Testing the harmonic approximation for a quartic single well

(a) A particle on the line has H = −d²/dx² + V with V = 4x⁴ + x³/4 + 4x² (ħ²/2m = 1). E₀ is its lowest energy. Let C be the estimate of E₀ from the harmonic approximation at the minimum of V. Prove or refute the claim E₀ ≥ C.
(b) As in (a), with V = 4x⁴ + 2x³ + 4x².

Bounds are rounded outwards (lower ones down, upper ones up). Gaps and percentages come from the rounded numbers as printed.

(a) V has its least value 0 at x = 0, where its second derivative in x is 8. So C = 2.

For real W(x), integrating ‖ψ′ + Wψ‖² by parts gives H = A†A + U, with A = d/dx + W and U = V + W′ − W². As A†A ≥ 0, E₀ ≥ inf U, and a number lies under U if the difference can be written with no negative term. With W = ax, U = 4x⁴ + x³/4 + (4 − a²)x² + a, and inf U is largest near a = 2.35. For W = 5x/2,
  W′ = 5/2 and W² = 25x²/4
  U = 4x⁴ + x³/4 − 9x²/4 + 5/2
  U − 17/8 = 4x⁴ + x³/4 − 9x²/4 + 3/8 = 4(x² + x/32 − 3/10)² + (3/32)(x + 2/5)² + 67x²/1280 ≥ 0
so E₀ ≥ 17/8 > 2.12. That exceeds C, so the claim is true here.

Upper bound. The mean energy of any trial state is at least E₀. Take ψ = φ = e^(−3x²/2), so that ψ′/φ = −3x. Averaging over the normalized φ², x is Gaussian with mean 0 and variance 1/6, so ⟨x²⟩ = 1/6, ⟨x³⟩ = 0 and ⟨x⁴⟩ = 1/12. Then
  kinetic = ⟨9x²⟩ = 3/2
  potential = ⟨4x⁴ + x³/4 + 4x²⟩ = 1/3 + 2/3 = 1
and E₀ ≤ 3/2 + 1 = 5/2 = 2.5.

So 2.12 ≤ E₀ ≤ 2.50, a gap of 15% of the zero-point energy. Numerically (uncertified) E₀ ≈ 2.483. On the same scale the lower bound misses it by 15%, and the upper by 0.68%. C = 2 lies below the numerical E₀ by 19% of that scale.

(b) V has its least value 0 at x = 0, where its second derivative in x is 8. So C = 2.

With W = bx + a, U = 4x⁴ + 2x³ + (4 − b²)x² − 2abx + b − a², and inf U is largest near a = 0.0890 and b = 2.33. For W = 11x/5 + 1/11,
  W′ = 11/5 and W² = 121x²/25 + 2x/5 + 1/121
  U = 4x⁴ + 2x³ − 21x²/25 − 2x/5 + 1326/605
  U − 31/15 = 4x⁴ + 2x³ − 21x²/25 − 2x/5 + 227/1815 = 4(x² + x/4 − 3/20)² + (11/100)(x − 5/11)² + 112/9075 ≥ 0
so E₀ ≥ 31/15 > 2.066. That exceeds C, so the claim is true here.

Upper bound. Take ψ = φ = e^(−3(x + 1/15)²/2), so that ψ′/φ = −3x − 1/5. Averaging over the normalized φ², x is Gaussian with mean −1/15 and variance 1/6, so ⟨x⟩ = −1/15, ⟨x²⟩ = 77/450, ⟨x³⟩ = −227/6750 and ⟨x⁴⟩ = 17779/202500. Then
  kinetic = ⟨9x² + 6x/5 + 1/25⟩ = 77/50 − 2/25 + 1/25 = 3/2
  potential = ⟨4x⁴ + 2x³ + 4x²⟩ = 17779/50625 − 227/3375 + 154/225 = 49024/50625
and E₀ ≤ 3/2 + 49024/50625 < 2.469.

So 2.066 ≤ E₀ ≤ 2.469, a gap of 16% of the zero-point energy. Numerically (uncertified) E₀ ≈ 2.4473. On the same scale the lower bound misses it by 16%, and the upper by 0.89%. C = 2 lies below the numerical E₀ by 18% of that scale.